³²P in the d5/2–s1/2–d3/2 shell model with a contact force, spin 2

³²P is modelled as seven protons and nine neutrons outside an inert ¹⁶O core, in the finite basis of the orbits 0d5/2, 1s1/2 and 0d3/2 at ε = 0, 0.9 and 5.1 MeV. They interact only through the contact force −C b³ δ(r₁ − r₂), for oscillator orbitals of length b, with C = 100 MeV for pairs of isospin 0 and 60 MeV for isospin 1. Bound E, the lowest of the 3,312 levels with spin I = 2.

Bounds are rounded outwards (lower ones down, upper ones up). Gaps come from the printed numbers, and each set of other percentages is rounded to sum to 100%, counting any unlisted rest.

Diagonal elements of the interaction V, in MeV:
d5/2–d5/2, J = 0…5: −3.00, −2.71, −0.69, −1.52, −0.29, −2.38
d5/2–s1/2, J = 2, 3: −0.79, −1.98 (T = 0) and −0.71, 0 (T = 1)
d5/2–d3/2, J = 1…4: −6.00, −2.38, −1.24, −2.38 (T = 0) and 0, −0.34, 0, −1.14 (T = 1)
s1/2–s1/2, J = 0, 1: −2.44, −4.07
s1/2–d3/2, J = 1, 2: −1.98, −1.19 (T = 0) and 0, −0.48 (T = 1)
d3/2–d3/2, J = 0…3: −2.00, −2.00, −0.40, −2.00
Between J = 0 pairs in d5/2, s1/2, d3/2, V ≈ [−3.00, −1.03, −2.45; −1.03, −2.44, −0.84; −2.45, −0.84, −2.00].

Average over all determinants of protons (d5/2)⁶ (s1/2)¹, neutrons (d5/2)⁶ (s1/2)² (d3/2)¹. Pair counts times means of the unrounded V, isospin 0 then 1, are 21·(−2.1429) + 45·(−0.6000) for d5/2–d5/2, 9·(−1.4881) + 27·(−0.2976) for d5/2–s1/2, 3·(−2.5001) + 9·(−0.5000) for d5/2–d3/2, 1.5·(−4.0676) + 1.5·(−2.4405) for s1/2–s1/2 and 0.5·(−1.4881) + 2.5·(−0.2976) for s1/2–d3/2. With Σε = 7.8, this centroid, taken without regard to spin, is −108.88.

H is the sum over 120 pairs of V + (ε₁ + ε₂)/15, whose lowest eigenvalues, with their (J, T), are at least −9.034 (1, 0), −5.336 (0, 1), −3.583 (3, 0), −3.378 (2, 0), −3.249 (1, 0), −2.982 (1, 0), −2.382 (5, 0) and −2.042 (4, 0). So E ≥ 120·(−9.034) ≥ −1084.08. By Yang's bound one pair state holds at most 16·10/(2·24) = 10/3 pairs, so filling the multiplets gives E ≥ 10·(−9.034) + 10·(−5.336) + (70/3)·(−3.583) + (50/3)·(−3.378) + 10·(−3.249) + 10·(−2.982) + (110/3)·(−2.382) + (10/3)·(−2.042) ≥ −440.06.

Minimizing ⟨H⟩ over two-body density matrices that obey necessary conditions gives a lower bound. Coupled to good angular momentum, the matrix has 63 entries, with ⟨I²⟩ = 6 (which fixes the spin only on average) and ⟨T²⟩ ≥ 2. D, Q and G require ⟨O†O⟩ ≥ 0 for O = aa, a†a† and a†a, and T1 and T2 require ⟨O†O + OO†⟩ ≥ 0 for a†a†a† and a†a†a, in blocks labelled by the rank and isospin of O. Where a row's optimum clearly violates a block not yet imposed, one is named. The last row gives up isospin averaging, to fix exactly Z = 7 valence protons.
conditions | blocks, largest size | E ≥ | gap | violated eigenvalue | time
D | 10, 5 | −509.99 | 6119% | G(2, 0): −6.6 | 40 ms
DQ | 20, 5 | −196.59 | 1260% | G(2, 0): −1.4 | 60 ms
DG | 22, 8 | −132.69 | 269% | Q(2, 0): −0.22 | 90 ms
DQG | 32, 8 | −128.54 | 205% | T2(3/2, 1/2): −0.17 | 90 ms
+T1 | 45, 22 | −128.43 | 203% | T2(3/2, 1/2): −0.17 | 0.2 s
+T2 | 60, 66 | −124.26 | 138% | – | 1 s
+sharp Z | 64, 130 | −121.32 | 93% | – | 17 s
From above, diagonalization (17,411 states, 8 s) gives −115.33. So −121.32 ≤ E ≤ −115.33 MeV, with the lower bound from the +sharp Z row, whose own certificate isn't printed. Gaps to that upper bound are shares of 6.45 MeV, the trial state's gain below the centroid.

In the trial state, the DQG certificate's squares make up its gap of 13.21 MeV (G 81%, Q 19%). Of its 12 G blocks, these matter most. Listed, from unrounded values, are the lowest eigenvalue at the DQ optimum, the MeV lost if the block is dropped, its squares' value in the trial state, and the main transitions in its leading square.
block | eigenvalue | loss | value | transitions
(1, 0) | −1.06 | 15 | 1.50 | 55% d3/2→d5/2, 15% d3/2→d3/2, 14% s1/2→s1/2
(3, 0) | −0.74 | 5.1 | 1.56 | 43% d3/2→d5/2, 34% d5/2→d5/2, 15% d3/2→d3/2
(1, 1) | −0.50 | 4.9 | 3.87 | 39% d3/2→d5/2, 22% d5/2→d5/2, 17% s1/2→s1/2
(2, 0) | −1.36 | 3.3 | 1.17 | 36% s1/2→d5/2, 27% d3/2→s1/2, 27% d5/2→s1/2
(2, 1) | −0.33 | 3.2 | 2.19 | 31% d5/2→d5/2, 26% d3/2→d5/2, 14% d3/2→d3/2
(0, 1) | −0.52 | 0.84 | 0.36 | 63% s1/2→s1/2, 23% d5/2→d5/2, 14% d3/2→d3/2
(4, 1) | −0.19 | 0.015 | 0.09 | 84% d3/2→d5/2, 11% d5/2→d5/2, 5% d5/2→d3/2

The orbits' occupations (uncertified), and the number of pairs in the fullest J = 0 isotriplet:
optimum | d5/2 | s1/2 | d3/2 | pairs
DQ | 8.86 | 2.49 | 4.65 | 8.03
DQG | 8.92 | 2.82 | 4.26 | 2.49
+T1 | 8.81 | 2.84 | 4.35 | 2.59
+T2 | 9.70 | 3.14 | 3.16 | 2.59
diagonalization | 9.52 | 3.38 | 3.11 | 2.46

The lowest level of each of these spins, with the same H, has these two lower bounds and upper bound:
I | DQG | +T2, proton number fixed exactly | E ≤
0 | −129.19 | −122.10 | −115.83
1 | −129.01 | −121.85 | −116.80
2 | −128.54 | −121.32 | −115.33
3 | −127.79 | −120.50 | −116.24
4 | −126.75 | −119.36 | −114.04
5 | −125.44 | −117.87 | −113.82
6 | −123.87 | −115.96 | −110.47
These figures can't order I = 0, 2, 3, 4 or 5 against I = 1. Above the I = 1 level, I = 6 lies at 0.84 to 11.38 MeV.